Gap at charge neutrality of a Dirac cone in a hexagonal superlattice with plane group p31m

In the infinite plane, H = σ·p + U + mσz with p = −i∇ and

U = 0.3 C₁
m = 0.5 + 0.2 C₂
C₁ = sin(2x − y) − sin(x − 2y) − sin(x + y)
C₂ = cos 2x + cos 2y + cos(2x − 2y)

The coordinates are the phases of the reciprocal basis vectors b₁ and b₂, the second anticlockwise of the first, and energies are in units of ħ|b₁| times the cone's velocity. Reciprocal vectors G = (h, j) have integer entries, and |G|² = h² + hj + j². Number the bands in order as …, −1, 1, …, continuing from the bare cones. Bound Δ = min E₁(k) − max E₋₁(k).

Bounds, including those on ‖W‖ and |k| below, are rounded outwards (lower ones down, upper ones up). Percentages and bounds on Δ come from the printed numbers.

Subdivision bounds the two entries of W = U + mσz: −0.38 ≤ 0.5 + 0.3 C₁ + 0.2 C₂ ≤ 1.47 and −1.47 ≤ −0.5 + 0.3 C₁ − 0.2 C₂ ≤ 0.38. So ‖W‖ ≤ 1.47.

H has no lowest level, so a truncated matrix A gives no bound by itself. In the window |E| < 0.79, and for |k| ≤ 0.578, an omitted wave keeps a margin d = |G| − 0.578 − 1.47 − 0.79. If every d is positive, the omitted block of H − E has an inverse between ±1/d, even while W is being switched on. So by the Schur complement, with N states kept, bands −1 and 1 lie between levels N/2 and N/2 + 1 of A − R and the same levels of A + R, where R = Σ W|p⟩⟨p|W/d over the omitted states. A bound counts only if it falls inside the window. Where a coarse search puts the edges:

states | least d | E₋₁ at Γ, in A | certified | E₁ at Γ, in A | certified
14 | (√3 − 0.578) − 2.26 ≈ −1.11 | −0.5000 | no bound | 0.5000 | no bound
38 | (√7 − 0.578) − 2.26 ≈ −0.19 | −0.4419 | no bound | 0.4419 | no bound
86 | (√13 − 0.578) − 2.26 ≈ 0.77 | −0.4404 | [−0.4420, −0.4387] | 0.4404 | [0.4387, 0.4420]
170 | (√25 − 0.578) − 2.26 ≈ 2.16 | −0.44043 | [−0.44045, −0.44042] | 0.44043 | [0.44042, 0.44045]

In A, E₋₁ is too low with 14 or 38 states, and E₁ is too high with 14 or 38 states. The lattice's symmetries, with the spin turned to match and time reversed for each reflection, leave 1/6 of the zone, a quadrilateral with corners Γ = (0, 0), M = (1/2, 0), M′ = (0, 1/2) and K = (1/3, 1/3).

k | bare cones | E₋₁ | E₁
Γ | 0, 0 | [−0.441, −0.440] | [0.440, 0.441]
M | −0.50, 0.50 | [−0.631, −0.630] | [0.630, 0.631]
K | −0.58, 0.58 | [−0.679, −0.678] | [0.678, 0.679]

A is affine in k. On a triangle, the top Ritz value of A + R in the centre's states up to band −1 is convex, and so greatest at a corner. Six triangles give E₋₁ ≤ −0.412:

corners | top Ritz value there
Γ, (0, 1/4), (1/6, 1/6) | −0.412, −0.489, −0.501
Γ, (1/4, 0), (1/6, 1/6) | −0.412, −0.489, −0.501
(0, 1/4), M′, (1/6, 1/6) | −0.491, −0.618, −0.501
(1/6, 1/6), M′, K | −0.500, −0.614, −0.664
(1/6, 1/6), M, K | −0.500, −0.613, −0.664
(1/4, 0), M, (1/6, 1/6) | −0.491, −0.617, −0.501

For E₁, add to A − R a large multiple of the projector on the centre's states up to band −1. By its rank, the least eigenvalue is still at most the level that bounds E₁. That is concave, and so least at a corner. Six triangles give E₁ ≥ 0.412:

corners | least eigenvalue there
Γ, (0, 1/4), (1/6, 1/6) | 0.412, 0.489, 0.501
Γ, (1/4, 0), (1/6, 1/6) | 0.412, 0.489, 0.501
(0, 1/4), M′, (1/6, 1/6) | 0.491, 0.618, 0.501
(1/6, 1/6), M′, K | 0.500, 0.613, 0.664
(1/6, 1/6), M, K | 0.500, 0.612, 0.664
(1/4, 0), M, (1/6, 1/6) | 0.491, 0.617, 0.501

Conversely, E₋₁ ≥ −0.44045 at Γ and E₁ ≤ 0.44045 there too, so Δ ≤ 0.88090. The slack is the distance to that, as a share of its size. Now bisect the worst cell repeatedly, each half keeping its parent's bound if that is better.

triangles | max E₋₁ ≤ | min E₁ ≥ | Δ ≥ | slack | time
6 + 6 | −0.412 | 0.412 | 0.824 | 6.5% | 0.5 s
24 + 24 | −0.44035 | 0.44035 | 0.88070 | 0.023% | 2.3 s

So 0.88070 ≤ Δ ≤ 0.88090. Discarding the cells whose bounds rule them out puts the maximum within 0.016 of Γ and the minimum within 0.016 of Γ, up to symmetry.